Temple's bound for Li₂H⁶⁺ as an evenly spaced chain

Nuclei 1–3, of charges 3, 1, 3, are fixed on the z axis at 0, 1.2 and 2.4. An electron in ℝ³, at distances r₁, r₂, r₃ from them, has H = −½Δ − 3/r₁ − 1/r₂ − 3/r₃ in atomic units. We enclose its ground energy E from a trial function's mean ⟨H⟩ and variance σ².

Bounds are rounded outwards (lower ones down, upper ones up), and gaps come from the printed numbers. Each basis's ⟨H⟩ and Eckart's numerator are rounded up, and ρ and Eckart's denominator down.

The point group D∞h makes the sites within {1,3} equivalent. The distances, which the sums use unrounded, are
site | to 1 | to 2 | to 3 | others' charge/distance, summed | ⟨H⟩ in its 1s orbital
1 | 0 | 1.2 | 2.4 | 2.08 | −6.58
2 | 1.2 | 0 | 1.2 | 5.00 | −4.50

The ground state has no node, so the group leaves it unchanged, and all trial functions below are invariant too. If ρ is at most the next level of that symmetry, then ⟨(H−E)(H−ρ)⟩ ≥ 0, so E ≥ ⟨H⟩ − σ²/(ρ − ⟨H⟩) once ⟨H⟩ < ρ. Birman–Schwinger with N Sturmian shells on each of the 3 sites and a bounded tail certifies these floors under the first three such levels:
N | lowest | second | third | time
2 | −9.42 | −5.18 | −4.04 | 10 ms
4 | −7.50 | −4.47 | −2.90 | 10 ms
6 | −7.00 | −4.28 | −2.73 | 10 ms
8 | −6.85 | −4.21 | −2.69 | 20 ms
12 | −6.76 | −4.16 | −2.66 | 40 ms
20 | −6.718 | −4.140 | −2.646 | 0.1 s
So take ρ = −4.14.

As a first trial function u, add up
2e^(−0.8rᵢ²) + 10e^(−4rᵢ²) + 8e^(−25rᵢ²) for i = 1,3;
e^(−0.8r₂²) + e^(−4r₂²).
With T = −½Δ and V = T − H, normalized u has ⟨T⟩ = 3.89, ⟨V⟩ = 10.51, ‖Tu‖² = 63.0, 2⟨Tu,Vu⟩ = 178.1 and ⟨V²⟩ = 176.4. So ⟨H⟩ is in [−6.63, −6.62] and σ² = ‖Hu‖² − ⟨H⟩² ≈ 63.0 − 178.1 + 176.4 − 43.9, from unrounded integrals, is at most 17.5, which gives E ≥ −6.63 − 17.5/2.48 ≥ −13.7.

Now give each site Gaussians with exponents 0.2×2.5ʲ, j = 0–31 for s, 1–10 for p, 1–6 for d and 2–4 for f, and keep their combinations of that symmetry; the interval integrals take 0.9 s. Temple uses the Ritz vector, and Lehmann's bound is Temple's maximized over the basis, which grows in j or in angular momentum, whichever gives the smaller σ². The split is the percentage of σ² within 0.04 of a site, from 0.04 to 0.4, and beyond 0.4 (uncertified).
basis | size | ⟨H⟩ | σ² ≤ | split | Temple | Lehmann | its gap/(−E)
s, j≤3 | 8 | −6.309 | 17.6 | 38/53/9 | −14.43 | −8.36 | 31%
s, j≤6 | 14 | −6.678 | 14.0 | 86/13/1 | −12.20 | −7.68 | 15%
s, j≤10 | 22 | −6.690 | 2.90 | 95/2/3 | −7.83 | −7.22 | 7.9%
s, j≤15 | 32 | −6.690 | 0.401 | 72/8/20 | −6.85 | −6.84 | 2.2%
s, j≤20 | 42 | −6.6908 | 0.143 | 22/21/57 | −6.747 | −6.723 | 0.48%
sp, j≤20 | 52 | −6.7021 | 0.0480 | 64/9/27 | −6.721 | −6.719 | 0.25%
sp, j≤25 | 62 | −6.70216 | 0.0211 | 19/20/61 | −6.7104 | −6.7068 | 0.069%
spd, j≤25 | 74 | −6.70301 | 0.00353 | 86/4/10 | −6.7044 | −6.7043 | 0.019%
spd, j≤31 | 86 | −6.703010 | 0.000768 | 34/18/48 | −6.70331 | −6.70324 | 0.0034%
spdf, j≤31 | 89 | −6.703014 | 0.000585 | 43/16/41 | −6.70325 | −6.70319 | 0.0026%
In the last row Temple's bound is 0.000585/2.56 ≈ 0.00023 under ⟨H⟩, and beats the Sturmian floor −6.718.

Raising the top exponent from 1907 to 186265 divides σ² by 7.2 and lifts Temple's bound by 0.98, while the unrounded ⟨H⟩ moves by 6×10⁻⁵. A missing cusp costs variance in proportion to (charge × ψ)² at the site. The best ψ has |ψ| = 2.0 at {1,3} and |ψ| = 0.34 at {2}, which, counting every site, predicts shares of 100% and <1%; within 0.04 of the sites, the row s, j≤10 has 100% and <1%. In the row s, j≤6, Lehmann's vector cuts Temple's error, measured from −6.703014, 5.6-fold although only 33% of it is the wanted state; 65% is the last row's second Ritz state, at −4.13.

Leaving out some of the 89 functions moves the two unrounded bounds as follows:
left out | ⟨H⟩ rises by | Lehmann falls by
j>10 | 5.5×10⁻⁵ | 0.10
exponents up to 0.5 | 0.0012 | 0.0014
p | 0.0017 | 0.0016
d | 0.00079 | 0.0020
f | 4.3×10⁻⁶ | 4.8×10⁻⁵
those on {1,3} | 1.0 | 0.66
those on {2} | 0.0050 | 0.0018

With ρ = −5.18 from N = 2, Temple's last gap would be 0.00038 in place of 0.00023. Ignoring symmetry, ρ couldn't exceed the first excited level, about −6.564 (uncertified), which would widen the gap at least 18-fold. Lehmann's method with two levels under ρ = −2.65 gives E ≥ −6.70313. Its floor for the second level of this symmetry, with the second Ritz value, puts that level in [−4.13266, −4.13248], which is [2.57035, 2.57065] above E. By Eckart's inequality, at most (⟨H⟩ − E)/(ρ − E) ≤ 0.00012/2.56 ≤ 4.7×10⁻⁵ of the last Ritz vector's squared norm lies outside the true state. Altogether −6.70313 ≤ E ≤ −6.703014.